Grand potential of free fermions on a three-dimensional net with coordination 2 and 4 at T = 1/4

The infinite net has sites A, B, C and D in each cell (r₁,r₂,r₃). The bonds are A–A(0,1,0), A–B, A–D(−1,0,0), B–B(0,0,1), B–C, C–C(0,0,1), C–D and their translates, where a bare letter means cell 0. Spinless fermions hop with the one-particle matrix h, whose elements are −1 on every bond, with site energies 1 measured from the chemical potential. With Boltzmann's constant 1, bound W = 1/2 − T ln 2 − Ω, where Ω is the grand potential per site.

Bounds are rounded outwards (lower ones down, upper ones up), and the gaps between them come from the printed numbers.

Over h's eigenvalues ε, Ω = ⟨ε⟩/2 − T⟨ln 2cosh(ε/2T)⟩. So W is the mean of g(x) = (1/4) ln cosh(2√x) over the spectrum of x = h². As a sum of T ln(1 + x/ν²) over Matsubara frequencies ν, g has derivatives of alternating sign. The largest absolute row sum of h is 5, so x ≤ 25.

Summing the squares in a row of hᵏ gives the diagonal of h²ᵏ.
At A, h²: 5×1² = 5; h⁴: 5² + 4×2² + 10×1² = 51; h⁶: 13² + 3×10² + 8² + 10×3² + 2×2² + 22×1² = 653; h⁸: 51² + 3×32² + 24² + 18² + 2×17² + 4×16² + 3×14² + 2×8² + 22×4² + 2×3² + 14×2² + 34×1² = 9351.
At B, h²: 5×1² = 5; h⁴: 5² + 6×2² + 8×1² = 57; h⁶: 13² + 12² + 2×11² + 10² + 2×6² + 10×3² + 2×2² + 18×1² = 843; h⁸: 57² + 40² + 2×36² + 2×34² + 32² + 2×19² + 2×17² + 3×16² + 14² + 2×12² + 2×8² + 20×4² + 2×3² + 8×2² + 32×1² = 13859.
At C, h²: 5×1² = 5; h⁴: 5² + 6×2² + 6×1² = 55; h⁶: 13² + 12² + 2×11² + 8² + 2×6² + 8×3² + 2×2² + 12×1² = 783; h⁸: 55² + 40² + 2×36² + 2×34² + 24² + 2×19² + 18² + 2×15² + 14² + 2×12² + 2×8² + 14×4² + 2×3² + 8×2² + 24×1² = 12511.
At D, h²: 3×1² = 3; h⁴: 3² + 2×2² + 6×1² = 23; h⁶: 2×8² + 7² + 6×3² + 2×2² + 14×1² = 253; h⁸: 2×24² + 23² + 16² + 2×15² + 3×14² + 2×8² + 14×4² + 2×3² + 6×2² + 24×1² = 3393.

For k = 0, 1, …, the moments mₖ = ⟨xᵏ⟩ begin 1, 9/2, 93/2, 633, 19557/2, 161697, 2788839, 99039551/2. The means of (25 − x)xᵏ begin 41/2, 66, 1059/2, 12093/2, 165531/2, 1253586.

A Gauss, Radau or Lobatto rule replaces the spectrum by a few weighted nodes with the same moments up to order K, fixing none, one or both ends of x's range as nodes. The others are the roots of a polynomial that is orthogonal under the weight which vanishes at those ends. The rule integrates a Hermite interpolant of g, whose remainder has one sign, so rules with a node at 0 give lower bounds and the others upper bounds.
K = 1: Lobatto gives (41/50) g(0) + (9/50) g(25), so W ≥ 0.418.
   Gauss gives g(9/2), so W ≤ 0.888.
K = 2: Radau gives (35/62) g(0) + (27/62) g(31/3), so W ≥ 0.624.
   Radau gives 0.9412 g(132/41) + (105/1786) g(25) ≈ 0.6815 + 0.1368, so W ≤ 0.819.
K = 3: Lobatto gives 0.4909 g(0) + 0.4846 g(353/44) + (61/2490) g(25) ≈ 0 + 0.602 + 0.057, so W ≥ 0.659.
   Gauss, from the roots of 7x² − 113x + 183, gives 0.7859 g(1.826) + 0.2141 g(14.32) ≈ 0.396 + 0.368, so W ≤ 0.764.
K = 4: Radau, from the roots of 61x² − 1295x + 4801, gives 0.3770 g(0) + 0.4928 g(4.787) + 0.1302 g(16.44) ≈ 0 + 0.454 + 0.241, so W ≥ 0.695.
   Radau, from the roots of 1733x² − 23735x + 31653, gives 0.7319 g(1.497) + 0.2577 g(12.20) + 0.01041 g(25) ≈ 0.3223 + 0.4054 + 0.0242, so W ≤ 0.752.
K = 5: Lobatto, from the roots of 10551x² − 200969x + 645704, gives 0.3444 g(0) + 0.4923 g(4.092) + 0.15897 g(14.955) + 0.004321 g(25) ≈ 0 + 0.4127 + 0.2798 + 0.0101, so W ≥ 0.702.
   Gauss, from the roots of 724x³ − 19033x² + 116111x − 95757, gives 0.6098 g(0.9746) + 0.2994 g(7.707) + 0.09076 g(17.61) ≈ 0.198 + 0.364 + 0.175, so W ≤ 0.737.
K = 6: Radau, from the roots of 31919x³ − 1022419x² + 9010586x − 18649103, gives 0.29166 g(0) + 0.46148 g(2.9886) + 0.18258 g(10.60) + 0.064276 g(18.44) ≈ 0 + 0.3190 + 0.2656 + 0.1269, so W ≥ 0.711.
   Radau, from the roots of 2223893x³ − 53255368x² + 285329367x − 199014141, gives 0.5651 g(0.8182) + 0.3196 g(6.629) + 0.1134 g(16.50) + 0.001943 g(25) ≈ 0.161 + 0.356 + 0.211 + 0.005, so W ≤ 0.733.

Gaps are relative to the last row's midpoint, W ≈ 0.721, and some odd K are skipped.
K | W ≥ | W ≤ | gap/W
6 | 0.711 | 0.733 | 3.1%
7 | 0.714 | 0.728 | 1.9%
8 | 0.7173 | 0.7259 | 1.2%
10 | 0.7197 | 0.7235 | 0.53%
12 | 0.7206 | 0.7223 | 0.24%
14 | 0.72106 | 0.72179 | 0.10%
These rules and 14 exact moments took 0.5 s. The high-temperature series begins 9/4 − 31/2 + 3376/15 − 147764/35 ≈ −4010, with growing terms. Over a range of T, K = 8 gives:
T | W ≥ | W ≤
1 | 0.426361 | 0.426367
1/2 | 0.59708 | 0.59780
1/4 | 0.7173 | 0.7259
1/8 | 0.783 | 0.807
1/16 | 0.816 | 0.850

The derivatives of ½√x tanh(√x/2T) and of √x alternate too. At K = 14, the first gives the energy −0.3628 ≤ ⟨H − μN⟩ ≤ −0.3589 per site, hence for the entropy s = (⟨H − μN⟩ − Ω)/T, 0.126 ≤ s ≤ 0.145. The second gives −0.384 ≤ Ω ≤ −0.365 at T = 0.